Weighted cluster bounds for the t–J model on a chain with triangles, pentagons and four sites per cell at n = 1/2

Spin-½ electrons move on an infinite one-dimensional lattice with sites A, B, C and D in each cell, and the operators c are projected so that no site is doubly occupied. Each cell's bonds, with the far end's cell offset in brackets, are of five types:
  α: A–C
  β: B–C
  γ: B–D, D–B(1)
  δ: C–C(1)
  ζ: D–D(1)
Coordination numbers are 1 for A, 3 for B, and 4 for C and D.

  H = Σ_bonds [−t T_ij + J(S_i·S_j − (1/4) n_i n_j)],

with T_ij = Σ_σ (c†_iσ c_jσ + h.c.), n_i = n_i↑ + n_i↓ and S_i the spin at i. Here t = 1 and J = 0.2. There are n = 1/2 electrons per site, or 2 per cell, and e is the ground-state energy per site. How well do clusters of 2 to 10 sites bound e from below?

Bounds are rounded outwards (lower ones down, upper ones up), and a tiny safety margin can shift even round values. Gaps come from the printed numbers.

Single bonds. First write H as a sum of two-site operators h.
  α, 1 per cell (1 = A, 2 = C): h = −T_12 + 0.2 S_1·S_2 − 0.05 n_1 n_2. With N = 0 to 2 electrons the lowest levels are 0, −1 and −0.2.
  β, 1 per cell (1 = B, 2 = C): the same h as α.
  γ, 2 per cell (1 = B, 2 = D): the same h as α.
  δ, 1 per cell (1 = C, 2 = C): the same h as α.
  ζ, 1 per cell (1 = D, 2 = D): the same h as α.
The minima add, so e ≥ [−1 − 1 + 2 × (−1) − 1 − 1]/4 = −1.5000.

Upper bounds come from trial states. Uncorrelated sites, filled at random, have energy −0.01875. A Fermi sea with one fixed spin direction on each site (a net spin of 0.25 per site) gives e ≤ −0.7392. Matrix-product states of bond dimension 16, 40 and 100 give e ≤ −0.7860, −0.7982 and −0.8021. A gap is the distance from a lower bound to −0.8021, relative to the energy −0.01875 + 0.8021 ≈ 0.7834 gained over the uncorrelated sites.

Anderson's clusters. Averaging a ground state over the lattice's symmetries keeps its energy and gives equivalent terms equal means. So if a cluster operator h has the same total coefficient, for each type of term, as one cell of H − μ Σ n_i, then 4e − 2μ = ⟨h⟩, which is at least the lowest level λ of h over all sectors of particle number and Sᶻ. Each bound has its own best μ, and a cluster's means refer to a mixture of the lowest states of h with the right density. Several clusters (I, II, …) may share h, and then their λ add. In equal sharing, each of them counts once for every symmetric copy that it has per cell. The table gives the lower bound on e when each total is shared equally, and when the shares are optimized. Sites are named by position, so B1 is site B of cell 1.
row | sites | shape | bonds | largest sector | equal weights | optimized | gap | seconds
(a) | D0 B1 D1; A0 B0 C0; A0 C0 C1 | triangle; path; path | 2γ 1ζ; 1α 1β; 1α 1δ | 6 | −1.1216 | −1.1045 | 39% | 0.1
(b) | D0 B1 C1 D1; A0 B0 C0 C1 | triangle, one dangling site; star | 1β 2γ 1ζ; 1α 1β 1δ | 12 | −1.0573 | −1.0501 | 32% | 0.1
(c) | D0 B1 C1 D1; A0 C0 A1 C1 | triangle, one dangling site; path | 1β 2γ 1ζ; 2α 1δ | 12 | −1.0808 | −1.0799 | 35% | 0.1
(d) | D0 A1 B1 C1 D1; B0 C0 D0 B1 C1 | triangle, two dangling sites; 5-ring | 1α 1β 2γ 1ζ; 2β 2γ 1δ | 30 | −1.0992 | −1.0682 | 34% | 0.2
(e) | D0 A1 B1 C1 D1; C0 A1 B1 C1 C2 | triangle, two dangling sites; star | 1α 1β 2γ 1ζ; 1α 1β 2δ | 30 | −1.0185 | −0.9855 | 23% | 0.3
(f) | C0 D0 A1 B1 C1 D1 | triangle, three dangling sites | 1α 1β 2γ 1δ 1ζ | 90 | −0.9831 | −0.9823 | 23% | 0.1
(g) | B0 C0 D0 A1 B1 C1 D1 | triangle, 5-ring, one dangling site | 1α 2β 3γ 1δ 1ζ | 210 | −0.9493 | −0.9356 | 17% | 0.4
(h) | C0 D0 A1 B1 C1 D1 C2 | triangle, four dangling sites | 1α 1β 2γ 2δ 1ζ | 210 | −0.9531 | −0.9514 | 19% | 0.2
(i) | D0 A1 B1 C1 D1 B2 C2 D2 | two triangles, 5-ring, one dangling site | 1α 2β 4γ 1δ 2ζ | 560 | −0.9176 | −0.8980 | 12% | 0.8
(j) | D0 A1 B1 C1 D1 A2 B2 C2 D2 | two triangles, 5-ring, two dangling sites | 2α 2β 4γ 1δ 2ζ | 1680 | −0.8915 | −0.8808 | 10% | 0.8
(k) | C0 D0 A1 B1 C1 D1 B2 C2 D2 | two triangles, 5-ring, two dangling sites | 1α 2β 4γ 2δ 2ζ | 1680 | −0.9001 | −0.8795 | 9.9% | 2
(l) | B0 C0 D0 A1 B1 C1 D1 B2 C2 D2 | two triangles, two 5-rings, one dangling site | 1α 3β 5γ 2δ 2ζ | 4200 | −0.9001 | −0.8690 | 8.5% | 22
(m) | C0 D0 A1 B1 C1 D1 A2 B2 C2 D2 | two triangles, 5-ring, three dangling sites | 2α 2β 4γ 2δ 2ζ | 4200 | −0.8919 | −0.8647 | 8.0% | 18
With equal weights (d), (l) and (m) each lose to some smaller cluster. Optimized, (j) with 9 sites beats every equal-weight row. At equal size, optimized (m) beats (l) despite having fewer bonds.

Number the sites as listed, from 1. Row (a) has bonds γ 12 23, ζ 13 in I, α 13, β 23 in II and α 12, δ 23 in III. Its optimized weights, at μ = −0.2, round to
  h on I = −2(T_12 + T_23)/2 − T_13 + 0.4(S_1·S_2 + S_2·S_3)/2 + 0.2 S_1·S_3 − 0.1(n_1 n_2 + n_2 n_3)/2 − 0.05 n_1 n_3 + 0.4 n_2 + 0.2(n_1 + n_3)/2.
  h on II = −0.5 T_13 − T_23 + 0.08 S_1·S_3 + 0.2 S_2·S_3 − 0.04 n_1 n_3 − 0.05 n_2 n_3 + 0.14 n_1 − 0.2 n_2.
  h on III = −0.5 T_12 − T_23 + 0.12 S_1·S_2 + 0.2 S_2·S_3 − 0.01 n_1 n_2 − 0.05 n_2 n_3 + 0.06 n_1 + 0.16 n_2 + 0.04 n_3.
With 0, 1, 2, … electrons the lowest levels are about 0.00, −1.806, −1.807, 0.30 on I; 0.00, −1.194, −1.190, −0.31 on II; 0.00, −1.018, −1.021, 0.03 on III. The proved minima give e ≥ [−1.8069 − 1.1938 − 1.0212 − 0.2 × 2]/4 ≥ −1.1055. A separate certificate, not shown, has less rounded coefficients, and its own minima over all particle numbers give −1.1045.

Row (b) has bonds β 23, γ 12 24, ζ 14 in I and α 13, β 23, δ 34 in II. Its optimized weights, at μ = 0, round to
  h on I = −0.17 T_23 − 2(T_12 + T_24)/2 − T_14 + 0.34 S_2·S_3 + 0.4(S_1·S_2 + S_2·S_4)/2 + 0.2 S_1·S_4 − 0.09 n_2 n_3 − 0.1(n_1 n_2 + n_2 n_4)/2 − 0.05 n_1 n_4 + 0.17 n_2 − 0.03 n_3.
  h on II = −T_13 − 0.83 T_23 − T_34 + 0.2 S_1·S_3 − 0.14 S_2·S_3 + 0.2 S_3·S_4 − 0.05 n_1 n_3 + 0.04 n_2 n_3 − 0.05 n_3 n_4 − 0.17 n_2 + 0.03 n_3.
The levels are about 0.00, −1.95, −2.201, −2.195, −0.51 on I; 0.00, −1.65, −1.999, −1.85, −0.44 on II. The proved minima give e ≥ [−2.2009 − 1.9992]/4 ≥ −1.0501.

Row (f) has bonds α 35, β 45, γ 24 46, δ 15, ζ 26. Its optimized weights, at μ = −0.04, round to
  h = −T_35 − T_45 − 2(T_24 + T_46)/2 − T_15 − T_26 + 0.2 S_3·S_5 + 0.2 S_4·S_5 + 0.4(S_2·S_4 + S_4·S_6)/2 + 0.2 S_1·S_5 + 0.2 S_2·S_6 − 0.05 n_3 n_5 − 0.05 n_4 n_5 − 0.1(n_2 n_4 + n_4 n_6)/2 − 0.05 n_1 n_5 − 0.05 n_2 n_6 + 0.04 n_3 + 0.04 n_4 − 0.06 n_1 + 0.1 n_5 + 0.04(n_2 + n_6)/2.
The levels are about 0.00, −2.24, −3.62, −3.849, −3.849, −2.65, −0.54. The proved minimum gives e ≥ [−3.8491 − 0.04 × 2]/4 ≥ −0.9823.

Row (h) has bonds α 35, β 45, γ 24 46, δ 15 57, ζ 26. In its certificate, at μ = −0.2, h is the sum over rows of the coefficient times the average of the operators.
operators | equal share | mean at equal shares (uncertified) | optimized coefficient, rounded
n_i on C, total 0.2:
  n_1, n_7 | 2/3 | 0.42 | 0
  n_5 | 1/3 | 0.53 | 0.2
The terms that leave no choice add −T_35 − T_45 − 2(T_24 + T_46)/2 − (T_15 + T_57)/2 − T_26 + 0.2 S_3·S_5 − 0.05 n_3 n_5 + 0.2 S_4·S_5 − 0.05 n_4 n_5 + 0.4(S_2·S_4 + S_4·S_6)/2 − 0.1(n_2 n_4 + n_4 n_6)/2 + 0.2(S_1·S_5 + S_5·S_7)/2 − 0.05(n_1 n_5 + n_5 n_7)/2 + 0.2 S_2·S_6 − 0.05 n_2 n_6 + 0.2 n_3 + 0.2 n_4 + 0.2(n_2 + n_6)/2.
The levels are about 0.00, −2.09, −3.23, −3.406, −3.405, −3.24, −2.07, 0.11. The proved minimum gives e ≥ [−3.4056 − 0.2 × 2]/4 = −0.9514. Equal weights let ⟨n_5⟩ exceed ⟨n_1⟩ by 0.11, and the optimum brings both to about 0.51.

The gap 0.1493 of (h) splits among the terms of H by the difference of their uncertified means:
term | coefficient per site | mean in the bound | in the best trial state | part of the gap
T_ij on α bonds | −0.25 | 0.6941 | 0.7633 | −0.017
T_ij on β bonds | −0.25 | 0.4434 | 0.3944 | 0.012
T_ij on γ bonds | −0.5 | 0.6239 | 0.5554 | 0.034
T_ij on δ bonds | −0.25 | 0.5282 | 0.3531 | 0.044
T_ij on ζ bonds | −0.25 | 0.6959 | 0.4604 | 0.059
S_i·S_j on γ bonds | 0.1 | −0.1591 | −0.0759 | 0.008
S_i·S_j on δ bonds | 0.05 | −0.1102 | −0.0606 | 0.002
S_i·S_j on ζ bonds | 0.05 | −0.1574 | −0.0625 | 0.005
Seven smaller terms, not listed, make up 0.002.

Result: −0.8647 ≤ e ≤ −0.8021, a gap of 8.0%. The lower bound comes from row (m), by a separate certificate that is not shown. The best mean-field energy found, −0.7392, is too high by 0.0629 to 0.1255.